One electron in BeH₂⁵⁺, with neighbouring nuclei 0.8 bohr apart

Nuclei of charges 4, 1 and 1 are fixed in that order on a line, 0.8 bohr apart. In atomic units and in the continuum, an electron has h = −∇²/2 − Σ Zₖ/rₖ. Bound its lowest level E.

Final and intermediate bounds are rounded outwards (lower ones down, upper ones up), with their coefficients rounded in the safe direction. Gaps come from the printed bounds.

1. The united atom. With kinetic shares 2/3, 1/6, 1/6, h is an average of atoms of charge 6, so E ≥ −6²/2 = −18.

2. One function on each nucleus. With K = (κ² − ∇²)/2, each 1/rₖ is K/κ on e^(−κrₖ) and at most K/(2κ) on its K-orthogonal complement (Coulomb Sturmians). In K's inner product their normalized overlap is S = (1 + κd)e^(−κd) at distance d. So h's nth level is at least −κ²/2 if Σ Zₖ + λₙ ≤ 2κ, where λₙ is the nth largest eigenvalue of SₖₗZₗ.
At κ = 5.02, S is at most 0.0905 (d = 0.8) and 0.0030 (d = 1.6), and λ₁ is at most the largest row sum with the weights 1, 0.12, 0.01:
nucleus 1: 4 + 0.12·0.0905 + 0.01·0.0030 ≤ 4.011
nucleus 2: 1 + (4.01·0.0905)/0.12 ≤ 4.025
nucleus 3: 1 + (0.12·0.0905 + 4·0.0030)/0.01 = 3.286
As 6 + 4.025 ≤ 2·5.02, E ≥ −5.02²/2 ≥ −12.601.

3. A ball around each nucleus. For any vector field F, −∇² ≥ div F − F². Take F outward, of size Z(1 − x²) with x = r/a, in disjoint balls of radius a, and zero outside. In a ball that leaves the potential −W, with W ≤ Z²(1 − x²)²/2 + 2Zx/a + Σ Zₖ/(dₖ − ax), summed over the other nuclei at distances dₖ. That sum is convex, so it lies below its chord. The resulting quartic is convex for x ≥ 0.6, and below that x² − x⁴/2 ≥ 0.82x². Outside the balls the attraction is harmonic, so it peaks on a surface, where it's below W. Hence E ≥ −max W.
Nucleus 1, a = 0.6: the chord runs from 1/0.8 + 1/1.6 = 1.875 to 1/0.2 + 1 = 6, so
W ≤ 9.875 + 17.46x − 16x² + 8x⁴ ≤ max(9.875 + 0.6·17.46 − 0.36·13.12, 19.335) = 19.335.
Nucleus 2, a = 0.2: the chord runs from 5/0.8 = 6.25 to 5/0.6 ≤ 8.334, so
W ≤ 6.75 + 12.09x − x² + x⁴/2 ≤ max(6.75 + 0.6·12.09 − 0.36·0.82, 18.34) = 18.34.
Nucleus 3, a = 0.2: the chord runs from 1/0.8 + 4/1.6 = 3.75 to 1/0.6 + 4/1.4 ≤ 4.524, so
W ≤ 4.25 + 10.78x − x² + x⁴/2 ≤ max(4.25 + 0.6·10.78 − 0.36·0.82, 14.53) = 14.53.
So E ≥ −19.335.

4. A trial state. Put e^(−s) at nucleus 1, with s = 4r. Its kinetic energy is (1/2)·4², and its potential is 4·v(s), with v = 1/s − (1/s + 1)e^(−2s).
Charge 4 at the centre: v = 1.
Charge 1 at distance 0.8: s = 3.2 and v ≥ 0.31031.
Charge 1 at distance 1.6: s = 6.4 and v ≥ 0.15624.
So E ≤ (1/2)·4² − 4·(4 + 0.31031 + 0.15624) ≤ −9.866.

Result: −12.601 ≤ E ≤ −9.866. Relative to the trial state's total binding, 9.866, the gaps are 82.4% (united atom), 27.7% (Sturmians) and 96.0% (balls). The nuclei repel by 5/0.8 + 4/1.6 = 8.75, so the total is at least −3.851, above the −8 of separated nuclei.

Second case. Nuclei of charges 4, 1 and 1 are fixed in that order on a line, 1.2 bohr apart.

1. The united atom. As in the last case.

2. One function on each nucleus.
At κ = 5.01, S is at most 0.0172 (d = 1.2) and 0.0001 (d = 2.4), and λ₁ is at most the largest row sum with the weights 1, 0.023, 0.01:
nucleus 1: 4 + 0.023·0.0172 + 0.01·0.0001 ≤ 4.001
nucleus 2: 1 + (4.01·0.0172)/0.023 ≤ 3.999
nucleus 3: 1 + (0.023·0.0172 + 4·0.0001)/0.01 ≤ 1.080
As 6 + 4.001 ≤ 2·5.01, E ≥ −5.01²/2 ≥ −12.551.

3. A ball around each nucleus.
Nucleus 1, a = 0.9: the chord runs from 1/1.2 + 1/2.4 = 1.25 to 1/0.3 + 1/1.5 = 4, so
W ≤ 9.25 + 11.64x − 16x² + 8x⁴ ≤ max(9.25 + 11.64²/(4·13.12), 12.89) = 12.89.
Nucleus 2, a = 0.3: the chord runs from 5/1.2 ≤ 4.167 to 5/0.9 ≤ 5.556, so
W ≤ 4.667 + 8.056x − x² + x⁴/2 ≤ max(4.667 + 0.6·8.056 − 0.36·0.82, 12.223) = 12.223.
Nucleus 3, a = 0.3: the chord runs from 1/1.2 + 4/2.4 = 2.5 to 1/0.9 + 4/2.1 ≤ 3.016, so
W ≤ 3 + 7.183x − x² + x⁴/2 ≤ max(3 + 0.6·7.183 − 0.36·0.82, 9.683) = 9.683.
So E ≥ −12.89.

4. A trial state. Put e^(−s) at nucleus 1, with s = 4r. Its kinetic energy is (1/2)·4², and its potential is 4·v(s), with v = 1/s − (1/s + 1)e^(−2s).
Charge 4 at the centre: v = 1.
Charge 1 at distance 1.2: s = 4.8 and v ≥ 0.20825.
Charge 1 at distance 2.4: s = 9.6 and v ≥ 0.10416.
So E ≤ (1/2)·4² − 4·(4 + 0.20825 + 0.10416) ≤ −9.249.

Result: −12.551 ≤ E ≤ −9.249. Relative to the trial state's total binding, 9.249, the gaps are 94.6% (united atom), 35.7% (Sturmians) and 39.4% (balls). The nuclei repel by 5/1.2 + 4/2.4 ≥ 5.833, so the total is at least −6.718, above the −8 of separated nuclei.

Third case. Nuclei of charges 4, 1 and 1 are fixed in that order on a line, 2 bohr apart.

1. The united atom. As in the last case.

2. A ball around each nucleus.
Nucleus 1, a = 1.5: the chord runs from 1/2 + 1/4 = 0.75 to 1/0.5 + 1/2.5 = 2.4, so
W ≤ 8.75 + 6.984x − 16x² + 8x⁴ ≤ max(8.75 + 6.984²/(4·13.12), 7.734) ≤ 9.680.
Nucleus 2, a = 0.5: the chord runs from 5/2 = 2.5 to 5/1.5 ≤ 3.334, so
W ≤ 3 + 4.834x − x² + x⁴/2 ≤ max(3 + 0.6·4.834 − 0.36·0.82, 7.334) = 7.334.
Nucleus 3, a = 0.5: the chord runs from 1/2 + 4/4 = 1.5 to 1/1.5 + 4/3.5 ≤ 1.810, so
W ≤ 2 + 4.31x − x² + x⁴/2 ≤ max(2 + 0.6·4.31 − 0.36·0.82, 5.81) = 5.81.
So E ≥ −9.68.

3. A trial state. Put e^(−s) at nucleus 1, with s = 4r. Its kinetic energy is (1/2)·4², and its potential is 4·v(s), with v = 1/s − (1/s + 1)e^(−2s).
Charge 4 at the centre: v = 1.
Charge 1 at distance 2: s = 8 and v ≥ 0.12499.
Charge 1 at distance 4: s = 16 and v ≥ 0.062499.
So E ≤ (1/2)·4² − 4·(4 + 0.12499 + 0.062499) ≤ −8.749.

Result: −9.68 ≤ E ≤ −8.749. Relative to the trial state's total binding, 8.749, the gaps are 106% (united atom) and 10.6% (balls). The nuclei repel by 5/2 + 4/4 = 3.5, so the total is at least −6.18, above the −8 of separated nuclei.